Heisenberg network of five spins with a staggered mode

With Pauli matrices X, Y, Z, and no cut-off on the quanta, whose energy is the unit,
H = h + a†a + gV(a + a†), g = 0.4,
h = 0.5(X₁ + X₂ + X₃ + X₄ + X₅) + X₁X₂ + Y₁Y₂ + Z₁Z₂ + X₁X₅ + Y₁Y₅ + Z₁Z₅ + X₂X₃ + Y₂Y₃ + Z₂Z₃ + X₂X₄ + Y₂Y₄ + Z₂Z₄ + X₂X₅ + Y₂Y₅ + Z₂Z₅ + X₃X₄ + Y₃Y₄ + Z₃Z₄ + X₃X₅ + Y₃Y₅ + Z₃Z₅ + X₄X₅ + Y₄Y₅ + Z₄Z₅,
V = Z₁ − Z₂ + Z₃ + Z₄ − Z₅.
Enclose the lowest energy E.

Bounds, which may include a small safety margin, are rounded outwards (lower ones down, upper ones up). Gaps come from the printed numbers.

h has the lowest level −8.500. With |A|² = A†A, dropping |a + gV|² leaves h − 0.16V² ≥ −11.113, where
V² = 5 − 2(Z₁Z₂ − Z₁Z₃ − Z₁Z₄ + Z₁Z₅ + Z₂Z₃ + Z₂Z₄ − Z₂Z₅ − Z₃Z₄ + Z₃Z₅ + Z₄Z₅).
The bound ignores the commutators
C = [h, V] = −i(Y₁ − Y₂ + Y₃ + Y₄ − Y₅) + 4i(X₁Y₂ − Y₁X₂ + X₁Y₅ − Y₁X₅ − X₂Y₃ + Y₂X₃ − X₂Y₄ + Y₂X₄ + X₃Y₅ − Y₃X₅ + X₄Y₅ − Y₄X₅),
D = [V, C] = −2(X₁ + X₂ + X₃ + X₄ + X₅) − 16(X₁X₂ + Y₁Y₂ + X₁X₅ + Y₁Y₅ + X₂X₃ + Y₂Y₃ + X₂X₄ + Y₂Y₄ + X₃X₅ + Y₃Y₅ + X₄X₅ + Y₄Y₅),
C†C = 197 + 16(X₁ + X₃ + X₄) + 24(X₂ + X₅) − 2(Y₁Y₂ + Y₁Y₅ + Y₂Y₃ + Y₂Y₄ + Y₃Y₅ + Y₄Y₅) − 32(Z₁Z₂ + Z₁Z₅ + Z₂Z₃ + Z₂Z₄ + Z₃Z₅ + Z₄Z₅) + 64(X₁X₃ + X₁X₄ + X₃X₄) + 66(Y₁Y₃ + Y₁Y₄ + Y₃Y₄) + 96X₂X₅ + 98Y₂Y₅ − 8(X₁Y₂Y₃ + Y₁Y₂X₃ + X₁Y₂Y₄ + Y₁Y₂X₄ + Y₁X₂Y₅ + Y₁Y₂X₅ + X₁Y₃Y₅ + Y₁X₃Y₅ + X₁Y₄Y₅ + Y₁X₄Y₅ + Y₂X₃Y₄ + Y₂Y₃X₄ + X₂Y₃Y₅ + Y₂Y₃X₅ + X₂Y₄Y₅ + Y₂Y₄X₅ + X₃Y₄Y₅ + Y₃X₄Y₅) + 16(Y₁X₂Y₃ + Y₁X₂Y₄ + X₁Y₂Y₅ + Y₁Y₃X₅ + Y₁Y₄X₅ + X₂Y₃Y₄ + Y₂X₃Y₅ + Y₂X₄Y₅ + Y₃Y₄X₅) − 32(X₁X₂Y₃Y₅ + X₁Y₂Y₃X₅ + Y₁X₂X₃Y₅ + Y₁Y₂X₃X₅ + X₁X₂Y₄Y₅ + X₁Y₂Y₄X₅ + Y₁X₂X₄Y₅ + Y₁Y₂X₄X₅ + X₂X₃Y₄Y₅ + X₂Y₃X₄Y₅ + Y₂X₃Y₄X₅ + Y₂Y₃X₄X₅) + 64(X₁Y₂X₃Y₅ + Y₁X₂Y₃X₅ + X₁Y₂X₄Y₅ + Y₁X₂Y₄X₅ + X₂Y₃Y₄X₅ + Y₂X₃X₄Y₅).

Eigenstates have ⟨[H, Va]⟩ = ⟨(C − V)a − gV²⟩ = 0. Adding cg times this and its adjoint turns the square into |a + g(1 − c)V − gcC|², and leaves h − g²[(1 + c²)V² − c(1 − c)D + c²C†C]. Its lowest level, a lower bound on E for any c, is at least −10.744 at c = 0.03, −10.563 at 0.05, −10.355 at 0.1, −10.886 at 0.15 and −12.599 at 0.2 (near the best of eleven values tried, 20 ms in all). For c = 0.1 the operator is
h − 0.1616V² + 0.0144D − 0.0016C†C.

The adiabatic bound works with the coordinate q = (a + a†)/2 instead. The zero-point energy of an oscillator of frequency κ gives a†a ≥ (1 − κ²)q² − (1 − κ)/2, and what is left can be minimized at each q. The lowest level of h + 0.8qV is concave in q, so it lies above its chords, and its slope is at most 4 in size. At q = 0, ±0.4, …, ±2.4 it is at least −8.501, −9.047, −10.085, −11.3, −12.612, −13.988, −15.408. With κ = 0.1 the worst piece is −7.108 − 3.44q + 0.99q² − 0.45, at q ≈ 1.737, so E ≥ −10.547. A finer and wider grid gives −10.541 at κ = 0.1, and a coherent state at q = 1.7 gives E ≤ −10.060.

Ritz gives −9.073 with 1 quantum, −9.415 with 2, −9.851 with 4, −10.097 with 8 and −10.1122599 with 16. From below, E ≥ x if every 32×32 pivot Fₙ = h + n − x − (n + 1)g²VFₙ₊₁⁻¹V is positive, where a completed square shows Fₙ ≥ n/2 for large n. With that and Ritz at 32 quanta, E is in [−10.1122606, −10.1122605] (0.1 s). Relative to the shift from h's level (≈ 1.61) the gaps are 62% (square), 15% (commutator) and 27% (adiabatic).

uncertified means | h | V² | D | C†C
lowest level at c = 0 | −8.20 | 18.19 | 88.89 | 231.86
at c = 0.1 | −7.68 | 20.41 | 72.83 | 262.93
Ritz state, with ⟨a†a⟩ ≈ 2.8 | −7.22 | 20.76 | 66.36 | 354.28

As g varies, with the lower bounds on the left:
g | square | commutator (c) | adiabatic (κ) | E | coherent state
0.1 | −8.645 | −8.574 (0.15) | −8.576 (0.85) | [−8.543, −8.542] | −8.499
0.2 | −9.094 | −8.820 (0.15) | −8.822 (0.5) | [−8.696, −8.695] | −8.506
0.3 | −9.894 | −9.358 (0.1) | −9.397 (0.2) | [−9.094, −9.093] | −8.946
0.4 | −11.113 | −10.355 (0.1) | −10.541 (0.1) | [−10.113, −10.112] | −10.060
0.6 | −15.099 | −14.397 (0.05) | −14.748 (0.05) | [−14.270, −14.269] | −14.251
0.8 | −21.389 | −20.890 (0.03) | −21.315 (0) | [−20.823, −20.822] | −20.808